Ground state of 10 particles with the Coulomb repulsion 1/r on an oblate spheroid

10 identical classical particles lie on the spheroid ρ² + (z/0.25)² = 1 (ρ is the distance from the z axis). Each of the 45 pairs adds v = 1/r, with r the straight-line distance. Enclose the lowest energy E₀ over all configurations.

Bounds are rounded outwards (lower ones down, upper ones up). Gaps come from the printed bounds.

The tangent in r² at r = 1.49 gives v ≥ 1.0067 − 0.15116r² (rounded outwards). All points lie in a ball of squared radius 1, so Σ_pairs r² ≤ 100, and E₀ ≥ 30.18. A regular 10-gon at ρ = 1 has the distances 0.618, 1.176, 1.618, 1.902, 2. Unrounded, they give v = 1.61803, 0.850651, 0.618034, 0.525731, 0.500000, so E₀ ≤ 38.6245.

The best of 600 numerical descents (point group D10h), with its particles grouped by place on the meridian, and with distances and energies from the unrounded positions:
particles | ρ | z | azimuths φ (°) | nearest r | Σv within
10 | 1 | 0 | 0 36 72 108 144 180 216 252 288 324 | 0.618 | 38.6245
The total, verified and rounded up, gives E₀ ≤ 38.6245.

Let K(x, x′) = Σ_m K_m(s, s′) cos m(φ − φ′), s being the place on the meridian. If each K_m is a positive semidefinite form in a few functions of s, then Σ_ij K, with i = j included, is a sum of squares. Subtracting it and sharing the one-body terms among the pairs gives E₀ ≥ 45 min [v − 2K(x, x′) + W(x) + W(x′)] with W = −K(x, x)/9. With functions adapted to the trial configuration above, a semidefinite program picks K at sampled positions, and the minimum is then bounded rigorously on small cells that cover all positions. Its dual, the relaxed optimum, is a pair distribution that no configuration need have. The table gives its (uncertified) particle count and mean z. Gaps are relative to 10a|v′(a)| = 16.2, with a = 0.618 the median nearest distance.
functions for m = 0, 1, … | relaxed optimum | lower bound | gap | seconds
2 1 1 1 | 10 at ≈0 | 36.06 | 16% | 5.4
4 2 1 1 1 | 10 at ≈0 | 37.30 | 8.2% | 5.7
6 3 3 2 1 1 1 | 10 at ≈0 | 38.396 | 1.4% | 6.9
8 5 5 3 3 3 1 1 1 1 | 10 at ≈0 | 38.6176 | 0.043% | 8.8
10 8 7 6 5 5 4 3 3 2 1 1 1 | 10 at ≈0 | 38.6186 | 0.036% | 6.9

A harmonic costs nothing on a thin ring where its own sum vanishes. On the trial's largest row, the unrounded angles give Σ_ij cos m(φ − φ′) = 0, 0, 0, 0, 0, 0, 0, 0, 0, 100, 0, 0 for m = 1 to 12. Of the best kernel's gap of 0.0059 (with shares from unrounded values), under 1% is the trial's Σ_ij K. Passing from sampled positions to whole cells loses 44%, and the rest is pairs above the minimum.

In all, 38.6186 ≤ E₀ ≤ 38.6245, a gap of 0.036% against the tangent's 52%.